A one-dimensional cluster A₃BC with contact forces

The real line holds three bosons A of mass 1, one particle B of mass 1 and one particle C of mass 2. H = Σpᵢ²/2mᵢ + Σgᵢⱼδ(xᵢ − xⱼ) over ten pairs (ħ = 1), where g(AA) = −3, g(AB) = −1, g(AC) = −3 and g(BC) = −3. Is A₃BC stable, and where is the bottom E of its spectrum?

Decimal bounds, including those on the margin of stability, are rounded outwards (lower ones down, upper ones up). Percentages come from the printed bounds.

A pair of reduced mass μ has the cusp exp(−κ|x|), with κ = −μg: κ(AA) = 3 × 1/2 = 3/2, κ(AB) = 1 × 1/2 = 1/2, κ(AC) = 3 × 2/3 = 2 and κ(BC) = 3 × 2/3 = 2. So A₂ is bound at −½ × 3/2 × 3 = −9/4, AB is bound at −½ × 1/2 × 1 = −1/4, AC is bound at −½ × 2 × 3 = −3 and BC is bound at −½ × 2 × 3 = −3.

Hall–Post: the internal kinetic energy is the sum of the pairs' relative ones with weights (mᵢ + mⱼ)/6, and each weight divides that pair's energy. That gives E ≥ −3 × (9/4)/(1/3) − 3 × (1/4)/(1/3) − 3 × 3/(1/2) − 3/(1/2) = −93/2 = −46.5000.

Barta: E is at least the least Hψ/ψ of any positive ψ. The product ψ of the ten cusps cancels every δ, and decays in each gap at the rate a = Σκ of the pairs spanning it. With vᵢ = −∂ᵢ ln ψ/mᵢ, the ten orderings up to reflection have
ordering | a | v | Hψ/ψ = −Σ½mv² | probability
AAABC | 11/2, 8, 15/2, 8 | −11/2, −5/2, 1/2, −1/2, 4 | −69/2 | 0.0729
AAACB | 11/2, 8, 15/2, 7/2 | −11/2, −5/2, 1/2, 2, 7/2 | −57/2 | 0.1667
AABAC | 11/2, 8, 19/2, 8 | −11/2, −5/2, −3/2, 3/2, 4 | −73/2 | 0.0576
AABCA | 11/2, 8, 19/2, 11/2 | −11/2, −5/2, −3/2, 2, 11/2 | −77/2 | 0.0837
AACAB | 11/2, 8, 8, 7/2 | −11/2, −5/2, 0, 9/2, 7/2 | −69/2 | 0.1563
AACBA | 11/2, 8, 8, 11/2 | −11/2, −5/2, 0, 5/2, 11/2 | −73/2 | 0.0994
ABAAC | 11/2, 8, 19/2, 8 | −11/2, −5/2, −3/2, 3/2, 4 | −73/2 | 0.0576
ABACA | 11/2, 8, 19/2, 11/2 | −11/2, −5/2, −3/2, 2, 11/2 | −77/2 | 0.0837
ACAAB | 11/2, 19/2, 8, 7/2 | −11/2, −2, 3/2, 9/2, 7/2 | −73/2 | 0.1316
BAAAC | 7/2, 8, 19/2, 8 | −7/2, −9/2, −3/2, 3/2, 4 | −69/2 | 0.0905
The least value, in AABCA and ABACA, proves E ≥ −77/2 = −38.5000. The probabilities go as 1/Πa, and averaging with their unrounded values gives E ≤ −99915/2866 ≤ −34.8621.

The v need not be a gradient. Squaring ∂ᵢ + mᵢvᵢ proves E ≥ −max Σ½mv² whenever the separation speeds of two neighbours, before and after their exchange, add up to at least −2g: 6 for AA, 2 for AB, 6 for AC and 6 for BC. The optimum rounds to this, with v reversed and negated in mirror images.
ordering | v | Σ½mv²
AAABC | −5.62, −2.62, 0.38, −0.06, 3.96 | 34.98
AAACB | −5.87, −2.87, 0.13, 2.21, 4.19 | 35.0175
AABAC | −5.44, −2.44, −1.25, 1.19, 3.98 | 35.1033
AABCA | −5.34, −2.34, −1.36, 1.95, 5.16 | 35.0357
AACAB | −5.64, −2.64, 0.2, 4.12, 3.78 | 35.061
AACBA | −5.49, −2.49, 0.07, 2.76, 5.1 | 34.9888
ABAAC | −5.23, −2.46, −1.65, 1.35, 4 | 34.97475
ABACA | −5.12, −2.53, −1.51, 1.93, 5.28 | 35.1118
ACAAB | −5.43, −1.89, 1.27, 4.27, 3.68 | 35.00865
BAAAC | −3.68, −4.45, −1.45, 1.55, 4.01 | 35.00505
In AACAB, for instance, AA has 2 × 3 = 6, AC has 2.84 + 3.16 = 6 with ACAAB, CA has 3.92 + 2.08 = 6 with AAACB and AB has −0.34 + 2.34 = 2 with AACBA. Hence E ≥ −35.1118.

For an upper bound, let the rate in a gap depend freely on the two groups that it separates: a = 5.5 for A–A₂BC, 3.8 for B–A₃C, 8 for C–A₃B, 8.1 for A₂–ABC, 8 for AB–A₂C, 9.4 for AC–A₂B and 8 for BC–A₃.
ordering | probability | v | Σ½mv² | contacts Σga
AAABC | 0.0718 | −5.5, −2.6, 0.1, 0, 4 | 34.51 | −16.5 − 24.3 − 8 − 24 = −72.8
AAACB | 0.1511 | −5.5, −2.6, 0.1, 2.1, 3.8 | 30.14 | −16.5 − 24.3 − 24 − 11.4 = −76.2
AABAC | 0.0611 | −5.5, −2.6, −1.3, 1.4, 4 | 36.33 | −16.5 − 8.1 − 9.4 − 24 = −58
AABCA | 0.0889 | −5.5, −2.6, −1.3, 1.95, 5.5 | 38.28 | −16.5 − 8.1 − 28.2 − 16.5 = −69.3
AACAB | 0.1511 | −5.5, −2.6, 0.05, 4.2, 3.8 | 34.55 | −16.5 − 24.3 − 24 − 3.8 = −68.6
AACBA | 0.1044 | −5.5, −2.6, 0.05, 2.5, 5.5 | 36.76 | −16.5 − 24.3 − 24 − 5.5 = −70.3
ABAAC | 0.0619 | −5.5, −2.5, −1.4, 1.4, 4 | 36.21 | −5.5 − 8 − 28.2 − 24 = −65.7
ABACA | 0.0900 | −5.5, −2.5, −1.4, 1.95, 5.5 | 38.16 | −5.5 − 8 − 28.2 − 16.5 = −58.2
ACAAB | 0.1302 | −5.5, −1.95, 1.4, 4.2, 3.8 | 35.95 | −16.5 − 28.2 − 24 − 3.8 = −72.5
BAAAC | 0.0895 | −3.8, −4.2, −1.4, 1.4, 4 | 34.00 | −3.8 − 24 − 28.2 − 24 = −80
The unrounded entries give E ≤ −34.9448, and sums of 3, 8 and 24 such functions, with identical particles told apart and then symmetrized, give −34.9606, −34.9793 and −34.9833 (2.0 s).

Against E ≤ −34.9833, relative gaps are 33% for Hall–Post, 10% for Barta and 0.13% for the unrounded v, whose bound is −35.0291 (20 ms). Uncertified, the optimum's multipliers (and the trial state) give probability 0.147 (0.148) to AACAB, 0.135 (0.144) to AAACB and 0.132 (0.131) to ACAAB, the trial state's three likeliest orderings, while ⟨δ⟩ is 2.82 (2.81) for AA, 2.10 (2.12) for AB, 3.31 (3.32) for AC and 2.85 (2.84) for BC.

The same bound on the fragments gives thresholds of at least −26.2459 for B + A₃C, at least −17.3366 for A + A₂BC, −12 for BC + A₃, at least −11.2502 for AB + A₂C, at least −11.1600 for C + A₃B, at least −9.6460 for A₂ + ABC and at least −6.2198 for AC + A₂B. So A₃BC is stable, by at least 8.7374, or about 25% of |E|.